Bottom of the lowest band, from local energies, in a base-centred orthorhombic lattice with space group Cmce

A particle in the infinite continuum has H = −∇² + V, where

V = 6 C₁ + 3 C₂
C₁ = cos x cos y cos z
C₂ = sin 2y sin z

The coordinates are the phases bᵢ·r of the conventional cell's reciprocal basis, so ∇² = ∂x² + 1.5∂y² + 2∂z², with energies in units of ħ²b₁²/2m. Reciprocal vectors G = (h, j, l) have integer entries with h + j even, and |G|² = h² + 1.5j² + 2l². Bound the least energy E₀, which is measured from V's mean.

Bounds and percentage ranges are rounded outwards (lower limits down, upper ones up). Percentages come from the printed numbers.

Term by term V ≥ −(6×1 + 3×1) = −9, and subdividing the cell proves V ≥ v = −6.01. To improve on E₀ ≥ −6.01, write H = (∇ + ∇S)†·(∇ + ∇S) + ε, with S real and periodic. Here ε = V + ∇²S − |∇S|² is the local energy of exp(−S). The first term is nonnegative and annihilates exp(−S), so min ε ≤ E₀ ≤ max ε (Barta).

Build S from C₁ and C₂. Each symmetrized wave C below has −∇²C = tC, so its coefficient in ∇Cᵢ·∇Cⱼ is that in CᵢCⱼ times (tᵢ + tⱼ − t)/2.

wave | t | size at most
C₁ | 4.5 | 1
C₂ | 8 | 1
C₃ = cos 2x | 4 | 1
C₄ = cos 2y | 6 | 1
C₅ = cos 2z | 8 | 1
C₆ = cos 2x cos 2y | 10 | 1
C₇ = cos x sin y sin 2z | 10.5 | 1
C₈ = cos 2x cos 2z | 12 | 1
C₉ = cos 2y cos 2z | 14 | 1
C₁₀ = cos 2x cos 2y cos 2z | 18 | 1
C₁₁ = cos x sin 3y sin 2z | 22.5 | 1
C₁₂ = cos 4y | 24 | 1
C₁₃ = cos 4y cos 2z | 32 | 1

C₁² = 1/8 + (1/8) C₃ + (1/8) C₄ + (1/8) C₅ + (1/8) C₆ + (1/8) C₈ + (1/8) C₉ + (1/8) C₁₀, so |∇C₁|² = 9/16 + (5/16) C₃ + (3/16) C₄ + (1/16) C₅ − (1/16) C₆ − (3/16) C₈ − (5/16) C₉ − (9/16) C₁₀
C₁C₂ = (1/4) C₇ + (1/4) C₁₁, so ∇C₁·∇C₂ = (1/4) C₇ − (5/4) C₁₁
C₂² = 1/4 − (1/4) C₅ − (1/4) C₁₂ + (1/4) C₁₃, so |∇C₂|² = 2 − C₅ + C₁₂ − 2 C₁₃

For S = s₁C₁ + s₂C₂, ε has mean −0.5625 s₁² − 2 s₂², and its terms include C₁ times 6 − 4.5 s₁ and C₂ times 3 − 8 s₂.

The coefficients 4/3 and 0.375 would make ∇²S cancel V. Tuned for a term-by-term estimate, S = 0.8 C₁ + 0.37 C₂ gives
ε = −0.6338 + 2.4 C₁ + 0.04 C₂ − 0.2 C₃ − 0.12 C₄ + 0.0969 C₅ + 0.04 C₆ − 0.148 C₇ + 0.12 C₈ + 0.2 C₉ + 0.36 C₁₀ + 0.74 C₁₁ − 0.1369 C₁₂ + 0.2738 C₁₃.
The waves add up to at most 4.876 in size, so E₀ ≥ −5.51.

Tuned for the true minimum, S = 0.86 C₁ + 0.25 C₂ gives
ε = −0.541025 + 2.13 C₁ + C₂ − 0.231125 C₃ − 0.138675 C₄ + 0.016275 C₅ + 0.046225 C₆ − 0.1075 C₇ + 0.138675 C₈ + 0.231125 C₉ + 0.416025 C₁₀ + 0.5375 C₁₁ − 0.0625 C₁₂ + 0.125 C₁₃.
Subdivision proves −2.48 ≤ ε ≤ 2.2 everywhere.

Since min ε is concave in S, it can be maximized numerically, and then proved by subdivision. The listed waves join S in order of their terms' sizes in the last ε above. The shortfall is measured from the upper end of −1.2721 ≤ E₀ ≤ −1.2720, which Ritz's method and a Schur complement give in 576 fully symmetric functions (the ground state is positive, so it has that symmetry).

waves in S | rounded coefficients of C₁, C₂ | E₀ ≥ | relative shortfall | time
C₁ and C₂ | 0.85, 0.24 | −2.48 | 95% | 0.1 s
+ C₁₀, C₁₁ | 1.1, 0.30 | −2.02 | 59% | 0.5 s
+ C₃, C₄, C₉ | 1.1, 0.32 | −1.73 | 36% | 1.6 s
+ C₅, C₆, C₇, C₈, C₁₂, C₁₃ | 1.1, 0.32 | −1.56 | 23% | 0.9 s
+ 13 more from the previous row's ε | 1.2, 0.34 | −1.368 | 7.5% | 1.5 s

Add one wave to C₁ and C₂ and optimize again, for six of the eleven others. C₃ with a rounded coefficient of −0.098 gives E₀ ≥ −2.11 (removing 31% of the shortfall), C₄ with −0.018 gives −2.38 (8.3%), C₈ with 0.014 gives −2.35 (11%), C₉ with 0.030 gives −2.18 (25%) and C₁₀ with 0.025 gives −2.18 (25%). C₁₁ removes little or nothing.

Second-order perturbation theory gives −6²×(1/8)/4.5 − 3²×(1/4)/8 ≈ −1.28125, which is provably too low, by 0.71% to 0.73% of |E₀|.